Sums of squares for the gap of a qutrit chain with a matrix-product ground state

On an infinite chain with the states |0⟩, |1⟩, |2⟩, Ω has amplitudes ⋯A(s₁)A(s₂)⋯, where
A(0) = [[0,1], [−1,−2]]
A(1) = [[1,1], [0,1]]
A(2) = [[0,1], [1,1]]
In H = Σhᵢ, each h projects 2 adjacent sites on the kernel of their density matrix in Ω. Bound the bulk gap Δ.

All bounds are rounded outwards (lower ones down, upper ones up). The percentage width comes from the printed bounds, as does the percentage after “at least”, which is rounded down.

The entries of A(s₁)A(s₂) give the 2-site states that occur in Ω:
(1,1): −|00⟩ + |02⟩ − |10⟩ + |11⟩ + |12⟩ − |20⟩ + |22⟩
(1,2): −2|00⟩ + |01⟩ + |02⟩ − |10⟩ + 2|11⟩ + 2|12⟩ − 2|20⟩ + |21⟩ + |22⟩
(2,1): 2|00⟩ − |01⟩ − 2|02⟩ − |10⟩ + |12⟩ − |20⟩ + |21⟩ + |22⟩
(2,2): 3|00⟩ − 3|01⟩ − 3|02⟩ − 2|10⟩ + |11⟩ + |12⟩ − |20⟩ + 2|21⟩ + 2|22⟩
They span 4 of 9 dimensions. Products of length 2 span all 2×2 matrices and 3 sites have exactly 4 zero-energy states. So on any longer stretch those differ only by their end indices, and Ω is the infinite chain's only one. The range of h is the orthogonal complement, spanned by these orthogonal vectors (squared norms in brackets):
φ₁ = |10⟩ + |22⟩ (2)
φ₂ = |12⟩ + |20⟩ (2)
φ₃ = |00⟩ + 2|01⟩ − |10⟩ + |11⟩ − |12⟩ + |20⟩ + |22⟩ (10)
φ₄ = |00⟩ + 2|02⟩ − |11⟩ + 2|21⟩ (10)
φ₅ = 19|00⟩ − 2|01⟩ + 10|02⟩ + 11|10⟩ + 19|11⟩ + 6|12⟩ − 6|20⟩ − 10|21⟩ − 11|22⟩ (1240)

The transfer map E(X) = ΣA(s)XA(s)ᵀ is [[1,1,1,3], [0,1,0,0], [0,0,1,0], [2,3,3,6]] on X₁₁,X₁₂,X₂₁,X₂₂. From x(x − 1)²(x − 7) = 0 its top eigenvalue is λ = 7, with left eigenvector L = [[3,5], [5,9]] and right R = diag(1, 2). The next in modulus is 1, so the correlation length is 0.514.

Upper bound. Superpose, with phases zˣ = e^(ikx), the states in which site x has B in place of A, where B(0) = 2e₁₂, B(1) = −2e₁₂ + e₂₁ + 2e₂₂, B(2) = 0 in matrix units eᵢⱼ. A term of H feels only the copies with B under it, and each φ contributes:
φ | N = ⟨φ|BA + zAB⟩ | tr(N†LNR)/‖φ‖²
φ₁ | 2e₁₁ + (4+2z)e₁₂ − 2e₂₁ − 3e₂₂ | 25 − 12 cos k
φ₂ | −2e₁₁ − 2e₁₂ + 2e₂₁ + (3+2z)e₂₂ | 73 + 68 cos k
φ₃ | (−2+3z)e₁₁ + (−4+2z)e₁₂ + (1−3z)e₂₁ + (3−2z)e₂₂ | 53/10 − (16/5) cos k
φ₄ | (2+z)e₁₁ + (2+4z)e₁₂ + (−1+z)e₂₁ + (−3−4z)e₂₂ | 153/10 + (66/5) cos k
φ₅ | (−8+7z)e₁₁ + (−66−2z)e₁₂ + (9+13z)e₂₁ + (42−8z)e₂₂ | 6723/1240 − (34/155) cos k
The sum 124.02 + (10196/155) cos k, over λ²tr(LR) = 1029, is the energy per site: 0.1845 at k = 0. Less their component 1/147 along Ω, copies 0,1,2,3 sites apart overlap by 0.333, 0.130, 0.0223, 0.00319, and the Fourier sum of all overlaps is the squared norm per site, 0.6457. So Δ ≤ 0.286. The single mode Σₓe^(ikx)(Oₓ − ⟨O⟩)Ω with O = |0⟩⟨1| and k = 0 gives 0.633. Optimizing B on 1, 2, 3, 4, 5 sites (8, 24, 72, 216, 648 parameters, 3 s) gives Δ ≤ 0.27944, 0.278902, 0.278890, 0.278890, 0.278890 at k = 0.

Lower bounds. Let εₘ be the least nonzero level of m consecutive terms with open ends. Terms more than 1 apart commute, so their products are ≥ 0, and ‖h‖ ≤ 1. Squaring the block and adding its translates, as Knabe did, then gives Δ ≥ (mεₘ − 1)/(m − 1). Gosset and Mozgunov's weights j(m + 1 − j) on the terms give (25/21)(ε₄ − 1/5) at m = 4. More flexibly, a semidefinite program makes Σᵢⱼhᵢhⱼ/(m − |i − j|) − γΣhᵢ/m + Y⊗1 − 1⊗Y ≥ 0 on the block, where Y acts on the excited states of m − 1 terms, within each class of strings that they connect. Over all translates Y cancels and only distant products are missing, so H² ≥ γH and Δ ≥ γ.
m | largest matrix | εₘ ≥ | Knabe | Gosset–Mozgunov | unknowns in Y | γ | seconds
2 | 27 | 0.3379 | none | none | 15 | 0.0302 | 0.02
3 | 81 | 0.3105 | none | 7/480 | 276 | 0.2775 | 0.2
4 | 243 | 0.2984 | 0.0645 | 0.117 | 3003 | 0.278857 | 11

What mattered at m = 3. Each version of that inequality is limited by a worst block state (uncertified), whose products at distance 0, 1, … add up to about the best γ, in units of its energy. With Y = 0 it has 25, 50, 25% of its energy on successive terms, whereas Y forces equal shares.
version | products by distance | γ
Y = 0 | 1.000, −1.034, 0.0004 | none
no products beyond distance 1 | 1.000, −0.846 | 0.153
full | 1.000, −0.724, 0.002 | 0.2775

So 0.278857 ≤ Δ ≤ 0.278890, a width of 0.012% of the upper bound. The level ε₄ exceeds Δ by at least 6.9%. A ring of 9 sites has gap 0.278890 (uncertified).